Order of two Bloch levels at X in a rectangular lattice with plane group pg

A particle in the infinite continuum has H = −∇² + V, with

V = −0.2 C₁ + 0.3 C₂ + 0.2 C₃
C₁ = cos x
C₂ = sin x sin y
C₃ = sin 2y

The coordinates are the phases bᵢ·r of the cell's reciprocal basis, so ∇² = ∂x² + 0.75∂y², with energies in units of ħ²b₁²/2m. Reciprocal vectors G = (h, j) have integer entries, and |G|² = h² + 0.75j².

At Bloch vector k = (1/2, 0), sector A is odd under (x, y) → (−x, y + π). Sector B is even under (−x, y + π). Bound their lowest levels, E_A and E_B, and Δ = E_B − E_A.

Bounds are rounded outwards (lower ones down, upper ones up). Percentages and bounds on Δ come from the printed numbers.

Term by term V ≥ −(0.2×1 + 0.3×1 + 0.2×1) = −0.7, and subdividing the cell proves V ≥ v = −0.505.

Sector A has symmetrized waves of kinetic energy 0.25, 1, 1, …, of which nine are needed.

function | kinetic energy t | mean square
f₁ = sin(x/2) | 0.25 | 1/2
f₂ = cos(x/2) cos y | 1 | 1/4
f₃ = cos(x/2) sin y | 1 | 1/4
f₄ = sin(3x/2) | 2.25 | 1/2
f₅ = cos(3x/2) sin y | 3 | 1/4
f₆ = sin(x/2) sin 2y | 3.25 | 1/4
f₇ = sin(x/2) cos 2y | 3.25 | 1/4
f₈ = sin(3x/2) cos 2y | 5.25 | 1/4
f₉ = cos(x/2) cos 3y | 7 | 1/4

C₁f₁ = −(1/2) f₁ + (1/2) f₄
C₂f₁ = (1/2) f₃ − (1/2) f₅
C₃f₁ = f₆
Vf₁ = 0.1 f₁ + 0.15 f₃ − 0.1 f₄ − 0.15 f₅ + 0.2 f₆
C₁f₃ = (1/2) f₃ + (1/2) f₅
C₂f₃ = (1/4) f₁ + (1/4) f₄ − (1/4) f₇ − (1/4) f₈
C₃f₃ = (1/2) f₂ − (1/2) f₉
Vf₃ = 0.075 f₁ + 0.1 f₂ − 0.1 f₃ + 0.075 f₄ − 0.1 f₅ − 0.075 f₇ − 0.075 f₈ − 0.1 f₉

So f₁ has energy θ = 0.25 + 0.1 = 0.35, and squared couplings (after normalization) w₃ = 0.15²/2 = 0.01125, w₄ = 0.1² = 0.01, w₅ = 0.15²/2 = 0.01125 and w₆ = 0.2²/2 = 0.02. Orthogonal to f₁ and f₃, H ≥ t + v ≥ 1 − 0.505 = 0.495. So E = 0.3071 is a lower bound if the Schur complement of H − E on f₁ and f₃ is nonnegative. Each other function lowers that by at most the product of its couplings over t + v − E, which leaves 1/2 × [[a, b], [b, c]], with
a = 0.0429 − 0.01/1.4379 − 0.01125/2.1879 − 0.02/2.4379 ≥ 0.02259
c = 0.29645 − 0.005/0.1879 − 0.005625/1.4379 − 0.005/2.1879 − 0.0028125/2.4379 − 0.0028125/4.4379 − 0.005/6.1879 ≥ 0.26104
|b| = |0.075 + 0.0075/1.4379 − 0.0075/2.1879| ≤ 0.07679
As a > 0 and ac ≥ b², E_A ≥ 0.3071. From above, f₁ + u f₃ has energy (0.35 + 0.15 u + 0.45 u²)/(1 + 0.5 u²), and u = −0.26 gives E_A ≤ 0.3303.

Sector B starts at t = 0.25, 1, 1, …, of which nine are needed.

function | t | mean square
g₁ = cos(x/2) | 0.25 | 1/2
g₂ = sin(x/2) sin y | 1 | 1/4
g₃ = sin(x/2) cos y | 1 | 1/4
g₄ = cos(3x/2) | 2.25 | 1/2
g₅ = sin(3x/2) sin y | 3 | 1/4
g₆ = cos(x/2) cos 2y | 3.25 | 1/4
g₇ = cos(x/2) sin 2y | 3.25 | 1/4
g₈ = cos(3x/2) cos 2y | 5.25 | 1/4
g₉ = sin(x/2) cos 3y | 7 | 1/4

C₁g₁ = (1/2) g₁ + (1/2) g₄
C₂g₁ = (1/2) g₂ + (1/2) g₅
C₃g₁ = g₇
Vg₁ = −0.1 g₁ + 0.15 g₂ − 0.1 g₄ + 0.15 g₅ + 0.2 g₇
C₁g₂ = −(1/2) g₂ + (1/2) g₅
C₂g₂ = (1/4) g₁ − (1/4) g₄ − (1/4) g₆ + (1/4) g₈
C₃g₂ = (1/2) g₃ − (1/2) g₉
Vg₂ = 0.075 g₁ + 0.1 g₂ + 0.1 g₃ − 0.075 g₄ − 0.1 g₅ − 0.075 g₆ + 0.075 g₈ − 0.1 g₉

Here θ = 0.25 − 0.1 = 0.15, and w₂ = 0.15²/2 = 0.01125, w₄ = 0.1² = 0.01, w₅ = 0.15²/2 = 0.01125 and w₇ = 0.2²/2 = 0.02. Keeping g₁ and g₂, with E = 0.1199 below 1 − 0.505:
a = 0.0301 − 0.01/1.6251 − 0.01125/2.3751 − 0.02/2.6251 ≥ 0.01159
c = 0.49005 − 0.005/0.3751 − 0.005625/1.6251 − 0.005/2.3751 − 0.0028125/2.6251 − 0.0028125/4.6251 − 0.005/6.3751 ≥ 0.46868
|b| = |0.075 − 0.0075/1.6251 + 0.0075/2.3751| ≤ 0.07355
As a > 0 and ac ≥ b², E_B ≥ 0.1199. From above, g₁ + u g₂ has energy (0.15 + 0.15 u + 0.55 u²)/(1 + 0.5 u²), and u = −0.16 gives E_B ≤ 0.1384.

So far −0.2104 ≤ Δ ≤ −0.1687, which already puts B lower. Now let P project on a sector's n functions of least kinetic energy, listed above or not. Ritz's upper bound ignores the rest. Schur's lower bound keeps the couplings to them, but lowers V to −0.505 among them. Aronszajn's lowers W = V + 0.505 ≥ 0 to WP(PWP)⁻¹PW, and also bounds the second level, which Temple's inequality needs.

sector | n | Ritz (upper) | Schur | Aronszajn | Temple | (upper − best lower)/splitting | time
A | 1 | 0.350 | 0.278 | 0.284 | −0.013 | 35% | 2 ms
A | 3 | 0.330 | 0.308 | 0.309 | 0.239 | 11% | 2 ms
A | 8 | 0.31306 | 0.31283 | 0.31284 | 0.31066 | 0.12% | 2 ms
A | 19 | 0.3128576 | 0.3128554 | 0.3128554 | 0.3128085 | 0.0012% | 2 ms
B | 1 | 0.150 | 0.102 | 0.107 | −0.003 | 23% | 3 ms
B | 3 | 0.139 | 0.120 | 0.120 | 0.089 | 10% | 3 ms
B | 8 | 0.123159 | 0.123072 | 0.123073 | 0.122561 | 0.045% | 3 ms
B | 19 | 0.1230818 | 0.1230797 | 0.1230797 | 0.1230554 | 0.0011% | 3 ms

Hence −0.1897779 ≤ Δ ≤ −0.1897736, and B is lower. Among all the levels at this k (uncertified), E_A is band 2 and E_B is band 1.

First-order perturbation theory gives Δ = −0.2. Second order gives 0.35 − 0.01125/0.75 − 0.01/2 − 0.01125/2.75 − 0.02/3 ≈ 0.31924 for A, which is provably too high, by about 3.4% of |Δ|. For B it gives 0.15 − 0.01125/0.75 − 0.01/2 − 0.01125/2.75 − 0.02/3 ≈ 0.11924, which is provably too low, by about 2.0% of |Δ|.

Against E_B ≈ 0.12307981 (from a more precise calculation), at n = 8 the Ritz value, 0.12315839, is 0.00007858 too high and the Schur bound, 0.12307207, is 0.00000774 too low. The omitted part of the state has mean kinetic energy 6.4 and mean potential 0.06 (uncertified), where the bound assumes −0.505. Giving every omitted function the least of their kinetic energies, 5.25, makes the Schur bound 0.12304588, which multiplies its error by 4.4. Using the floor −0.7 instead makes the Schur bound 0.12306902, which multiplies its error by 1.4.